A two-dimensional exciton moving across a magnetic field

An electron and a hole with mass ratio m_h/m_e = 7 have pseudomomentum K = 2 across a field B = 2, which puts their guiding centres K/B = 1 apart. In units with reduced mass and Coulomb coupling 1, their relative motion has H = ½(p + A)² + (7/32)(x − 1)² + (7/32)y² − 1/r, with A = (−0.75y, 0.75x). Enclose E, the lowest level, in the 2D continuum.

Bounds, including intermediate ones, are rounded outwards (lower ones down, upper ones up), and each ε up to which W ≥ 0 is proved is rounded down. Gaps and percentages come from the printed numbers.

Expanded, H = H₀ − 1/r with H₀ = ½p² + ½r² − 0.4375x + 0.75L_z + 7/32. Its normal modes have Ω⁴ − 3.125Ω² + 49/256 = 0, or Ω = 0.25 and 1.75. So its spectrum starts at E₀ = 1.

By the diamagnetic inequality, 0.485(p + A)² − 1/r ≥ −2/0.97. The rest of H is at least 0.116, so E ≥ −1.946. Giving 0.185p² to the attraction puts its level n = 1/2 at −2/0.37. Then H₀ − 0.185p² has Ω⁴ − 2.385Ω² + 0.0045563 = 0, or Ω = 0.04373 and 1.544; and a classical minimum of −259/384, so it's at least 0.119. Together, E ≥ −5.287. From above, the trial function e^(−λr) with n, m = 1/2, 0 has ⟨H⟩ = 0.5λ² − 2λ + 7/32 + 0.75/λ², and λ = 2.2 gives E ≤ −1.606.

To prove E ≥ ε, show that H − ε has no negative eigenvalue. For a share t of the kinetic energy, write H − ε = [t(p² + λ²)/2 − 1/r] + W. The bracket is diagonal in the Sturmians, which are Coulomb functions with the common exponent λ and ⟨1/r⟩ = 1. Its entries are tλn − 1, with n = radial nodes + |m| + ½, so only the first few are negative. If W ≥ 0, then W ≥ WP(PWP)⁻¹PW for any projector P (Aronszajn), and with P on a few Sturmians that leaves a finite matrix. For one function φ, with w = ⟨s, Wφ⟩ on each Sturmian s, the determinant changes sign, so that one negative eigenvalue is lifted, if ⟨φ, Wφ⟩ + Σw²/(tλn − 1) < 0. Sturmians left out of a table have w = 0.

Take t = 0.4, λ = 2.2 and ε = −1.718. Then H₀ − 0.2p² has Ω⁴ − 2.325Ω² + 0.0014063 = 0, or Ω = 0.024597 and 1.5246; and a classical minimum of −1.3125, so it's at least −0.53791. That is at least ε + tλ²/2 = −0.75, so W ≥ 0. For the single Sturmian φ with n, m = 1/2, 0, which L_z annihilates,
  Wφ = [0.66/r − 0.48325 + ½r² − 0.4375x]φ.
The table has each operator's element between s and φ at λ = 1. By scaling, w is their sum with the weights −0.48325/2.2 ≈ −0.219659, 0.5/2.2³ ≈ 0.0469572 and −0.4375/2.2² ≈ −0.0903926, plus 0.66 for s = φ.
s (n, m) | overlap | r² | x | w | tλn − 1 | w²/(tλn − 1)
1/2, 0 | 1/2 | 3/4 | 0 | 0.5854 | −0.56 | −0.6120
3/2, 0 | −1/2 | −9/4 | 0 | 0.004176 | 0.32 | 5.4e-5
3/2, 1 | 0 | 0 | 3√2/8 | −0.04794 | 0.32 | 0.007182
3/2, −1 | 0 | 0 | 3√2/8 | −0.04794 | 0.32 | 0.007182
5/2, 0 | 0 | 9/4 | 0 | 0.1057 | 1.2 | 0.009310
5/2, 1 | 0 | 0 | −√6/8 | 0.02768 | 1.2 | 6.4e-4
5/2, −1 | 0 | 0 | −√6/8 | 0.02768 | 1.2 | 6.4e-4
7/2, 0 | 0 | −3/4 | 0 | −0.03522 | 2.08 | 6.0e-4
The last column and ⟨φ, Wφ⟩ = 0.5854 add up to −9.9e-4 < 0. That lifts the bracket's only negative entry, so E ≥ −1.718.

A mixture φ = Σ c·s does better, at t = 0.37, λ = 3 and ε = −1.66. Then H₀ − 0.185p² has Ω⁴ − 2.385Ω² + 0.00455625 = 0, or Ω = 0.0437254 and 1.54373; and a classical minimum of −259/384, so it's at least 0.11924. That covers ε + tλ²/2 = 0.005. With ⟨X⟩ for ⟨s, Xφ⟩ at λ = 3,
  w = ⟨s, Wφ⟩ = 1.89·n·c − 2.62125⟨1⟩ + 0.5⟨r²⟩ − 0.4375⟨x⟩, as L_z annihilates φ.
s (n, m) | c | ⟨1⟩ | ⟨r²⟩ | ⟨x⟩ | w | tλn − 1 | w²/(tλn − 1)
1/2, 0 | 6 | 1.1667 | 0.25000 | 0 | 2.7368 | −0.445 | −16.832
3/2, 0 | −1 | −1.5000 | −0.86111 | 0 | 0.66632 | 0.665 | 0.66764
3/2, 1 | 0 | 0 | 0 | 0.53033 | −0.23202 | 0.665 | 0.0810
3/2, −1 | 0 | 0 | 0 | 0.53033 | −0.23202 | 0.665 | 0.0810
5/2, 0 | 0 | 0.33333 | 1.0833 | 0 | −0.33209 | 1.775 | 0.0621
5/2, 1 | 0 | 0 | 0 | −0.44227 | 0.19349 | 1.775 | 0.0211
5/2, −1 | 0 | 0 | 0 | −0.44227 | 0.19349 | 1.775 | 0.0211
7/2, 0 | 0 | 0 | −0.58333 | 0 | −0.29167 | 2.885 | 0.0295
7/2, 1 | 0 | 0 | 0 | 0.096225 | −0.042098 | 2.885 | 6.14e-4
7/2, −1 | 0 | 0 | 0 | 0.096225 | −0.042098 | 2.885 | 6.14e-4
9/2, 0 | 0 | 0 | 0.11111 | 0 | 0.055555 | 3.995 | 7.73e-4
Here Σ cw = 15.75 and the last column sums to −15.87. Their total is negative, so E ≥ −1.66.

Now P takes all Sturmians with n ≤ N. The upper bound is Rayleigh–Ritz's in the same shells, with its own λ, and both are checked in interval arithmetic.
N | functions | λ | t | lower | upper | gap/binding | seconds, given λ
1/2 | 1 | 2.2 | 0.4 | −1.715 | −1.606 | 0.041 | 0.04
3/2 | 4 | 1.8 | 0.4 | −1.645 | −1.6248 | 0.0077 | 0.01
5/2 | 9 | 3 | 0.37 | −1.6295 | −1.62643 | 0.0012 | 0.02
9/2 | 25 | 3 | 0.37 | −1.627395 | −1.627342 | 2.0e-5 | 0.02
13/2 | 49 | 4 | 0.28 | −1.6273586 | −1.6273573 | 4.9e-7 | 0.02
The binding energy obeys 2.6273573 ≤ E₀ − E ≤ 2.6273586, and relative gaps use its lower end. The earlier lower bounds fall short of the best upper one by 12% (diamagnetic inequality), 139% (shared kinetic energy), 3.4% (one-function projection) and 1.2% (mixture).

Perturbation theory from −2 adds 0.40625 at first order, and −0.03882 (|m| = 0) and −0.01570 (|m| = 1) at second order. Its total, −1.6483, is below the best lower bound by 0.80% of the binding energy.

Keeping only the lowest angular momenta, at N = 9/2 and the same λ, with t searched afresh:
max abs(m) | its weight in ψ at N = 13/2 (uncertified) | lower | upper
0 | 0.99612 | −1.642 | −1.6174
1 | 0.00385 | −1.627450 | −1.627273
2 | 2.5e-5 | −1.627395 | −1.627342
3 | 2.9e-7 | −1.627395 | −1.627342

At N = 9/2 and λ = 3, a small t leaves more Sturmians with tλn < 1, and a large t makes W ≥ 0 fail sooner:
t | 1/(tλ) | W ≥ 0 is proved up to ε = | lower
0.04 | 8.33 | 0.787 | none found
0.09 | 3.70 | 0.517 | −1.62789
0.2 | 1.67 | −0.110 | −1.62746
0.37 | 0.901 | −1.546 | −1.627395
0.4 | 0.833 | −2.338 | −2.339

The best Ritz function's moments (uncertified), with the first trial's in brackets, are ⟨1/r⟩ ≈ 4.24 (4.40), ⟨x²⟩ ≈ 0.154 (0.155), ⟨y²⟩ ≈ 0.149 (0.155), ⟨x⟩ ≈ 0.0458 (0) and ⟨L_z⟩ ≈ −0.00192 (0).

Varying m_h/m_e, which leaves E₀ the same:
m_h/m_e | binding at least | at most
1.25 | 2.3915 | 2.3916
2 | 2.4316 | 2.4318
5 | 2.5742 | 2.5743
7 | 2.6273 | 2.6274

The lowest level of H + gx is concave in g, and its slope is the mean ⟨x⟩. So the chords between lower bounds at ±g and E ≤ −1.6273573 enclose that mean.
g | lower at g | lower at −g | mean ≥ | ≤
0.1 | −1.6233203 | −1.6324988 | 0.040 | 0.052
0.01 | −1.6269058 | −1.6278224 | 0.0451 | 0.0466
0.001 | −1.6273128 | −1.6274045 | 0.0445 | 0.0472
The exciton's velocity is dE/dK = 7/32·(1 − ⟨x⟩), so 0.20855 ≤ dE/dK ≤ 0.20889, against 7/32 without the field.